Temple's bound for LiH₄⁶⁺ as an uneven chain

Nuclei 1–5, of charges 1, 1, 1, 3, 1, are fixed on the z axis at 0, 1.2, 1.8, 2.7 and 3.9. An electron in ℝ³, at distances r₁, …, r₅ from them, has H = −½Δ − 1/r₁ − 1/r₂ − 1/r₃ − 3/r₄ − 1/r₅ in atomic units. We enclose its ground energy E from a trial function's mean ⟨H⟩ and variance σ².

Bounds are rounded outwards (lower ones down, upper ones up), and gaps come from the printed numbers. Each basis's ⟨H⟩ and Eckart's numerator are rounded up, and ρ and Eckart's denominator down.

The point group is C∞v, and no two sites are equivalent. The distances, which the sums use unrounded, are
site | to 1 | to 2 | to 3 | to 4 | to 5 | others' charge/distance, summed | ⟨H⟩ in its 1s orbital
1 | 0 | 1.2 | 1.8 | 2.7 | 3.9 | 2.76 | −3.03
2 | 1.2 | 0 | 0.6 | 1.5 | 2.7 | 4.87 | −4.15
3 | 1.8 | 0.6 | 0 | 0.9 | 2.1 | 6.03 | −4.62
4 | 2.7 | 1.5 | 0.9 | 0 | 1.2 | 2.98 | −7.46
5 | 3.9 | 2.7 | 2.1 | 1.2 | 0 | 3.60 | −3.58

The ground state has no node, so the group leaves it unchanged, and all trial functions below are invariant too. If ρ is at most the next level of that symmetry, then ⟨(H−E)(H−ρ)⟩ ≥ 0, so E ≥ ⟨H⟩ − σ²/(ρ − ⟨H⟩) once ⟨H⟩ < ρ. Birman–Schwinger with N Sturmian shells on each of the 5 sites and a bounded tail certifies these floors under the first three such levels:
N | lowest | second | third | time
2 | −9.55 | −5.89 | −4.92 | 60 ms
4 | −8.04 | −4.98 | −3.79 | 50 ms
6 | −7.72 | −4.84 | −3.58 | 60 ms
8 | −7.62 | −4.81 | −3.53 | 0.1 s
12 | −7.56 | −4.79 | −3.51 | 0.2 s
20 | −7.533 | −4.783 | −3.494 | 2.0 s
So take ρ = −4.79.

As a first trial function u, add up
e^(−8r₃²);
3e^(−r₄²) + 10e^(−8r₄²).
With T = −½Δ and V = T − H, normalized u has ⟨T⟩ = 4.17, ⟨V⟩ = 11.37, ‖Tu‖² = 58.5, 2⟨Tu,Vu⟩ = 169.4 and ⟨V²⟩ = 190.3. So ⟨H⟩ is in [−7.20, −7.19] and σ² = ‖Hu‖² − ⟨H⟩² ≈ 58.5 − 169.4 + 190.3 − 51.8, from unrounded integrals, is at most 27.6, which gives E ≥ −7.20 − 27.6/2.4 ≥ −18.7.

Now give each site Gaussians with exponents 0.2×2.5ʲ, j = 0–31 for s, 1–10 for p, 1–6 for d and 2–4 for f, and keep their combinations of that symmetry; the interval integrals take 23 s. Temple uses the Ritz vector, and Lehmann's bound is Temple's maximized over the basis, which grows in j or in angular momentum, whichever gives the smaller σ². The split is the percentage of σ² within 0.04 of a site, from 0.04 to 0.4, and beyond 0.4 (uncertified).
basis | size | ⟨H⟩ | σ² ≤ | split | Temple | Lehmann | its gap/(−E)
s, j≤3 | 20 | −7.100 | 19.8 | 38/54/8 | −15.68 | −10.73 | 48%
s, j≤6 | 35 | −7.503 | 15.0 | 86/13/1 | −13.04 | −9.29 | 24%
s, j≤10 | 55 | −7.516 | 3.11 | 96/2/2 | −8.66 | −8.19 | 9.0%
s, j≤15 | 80 | −7.516 | 0.415 | 76/11/13 | −7.67 | −7.66 | 1.9%
s, j≤20 | 105 | −7.5165 | 0.138 | 27/33/40 | −7.568 | −7.555 | 0.51%
sp, j≤20 | 155 | −7.5230 | 0.0430 | 75/11/14 | −7.539 | −7.538 | 0.20%
sp, j≤25 | 180 | −7.52304 | 0.0144 | 25/32/43 | −7.5284 | −7.5275 | 0.059%
spd, j≤25 | 210 | −7.52334 | 0.00369 | 89/5/6 | −7.5247 | −7.5247 | 0.018%
spd, j≤31 | 240 | −7.523343 | 0.000662 | 38/27/35 | −7.52359 | −7.52355 | 0.0028%
spdf, j≤31 | 255 | −7.523345 | 0.000486 | 48/20/32 | −7.52353 | −7.52350 | 0.0021%
In the last row Temple's bound is 0.000486/2.73 ≈ 0.00018 under ⟨H⟩, and beats the Sturmian floor −7.533.

Raising the top exponent from 1907 to 186265 divides σ² by 7.5 and lifts Temple's bound by 0.99, while the unrounded ⟨H⟩ moves by 6×10⁻⁵. A missing cusp costs variance in proportion to (charge × ψ)² at the site. The best ψ has |ψ| = 0.0041 at {1}, |ψ| = 0.12 at {2}, |ψ| = 0.44 at {3}, |ψ| = 2.9 at {4} and |ψ| = 0.11 at {5}, which, counting every site, predicts shares of <1%, <1%, <1%, 100% and <1%; within 0.04 of the sites, the row s, j≤10 has <1%, <1%, <1%, 100% and <1%. In the row s, j≤6, Lehmann's vector cuts Temple's error, measured from −7.523345, 3.1-fold although only 30% of it is the wanted state; 67% is the last row's second Ritz state, at −4.78.

Leaving out some of the 255 functions moves the two unrounded bounds as follows:
left out | ⟨H⟩ rises by | Lehmann falls by
j>10 | 5.9×10⁻⁵ | 0.31
exponents up to 0.5 | 0.00018 | 0.00037
p | 0.00033 | 0.0029
d | 3.0×10⁻⁵ | 0.00050
f | 2.2×10⁻⁶ | 4.8×10⁻⁵
those on {1} | 5.8×10⁻⁷ | 5.2×10⁻⁶
those on {2} | 9.8×10⁻⁵ | 0.00023
those on {3} | 0.0018 | 0.0034
those on {4} | 0.58 | 0.48
those on {5} | 0.00034 | 0.0015

With ρ = −5.89 from N = 2, Temple's last gap would be 0.00030 in place of 0.00018. Lehmann's method with two levels under ρ = −3.5 gives E ≥ −7.52345. Its floor for the second level of this symmetry, with the second Ritz value, puts that level in [−4.780272, −4.780193], which is [2.74307, 2.74326] above E. By Eckart's inequality, at most (⟨H⟩ − E)/(ρ − E) ≤ 0.00011/2.73 ≤ 4.1×10⁻⁵ of the last Ritz vector's squared norm lies outside the true state. Altogether −7.52345 ≤ E ≤ −7.523345.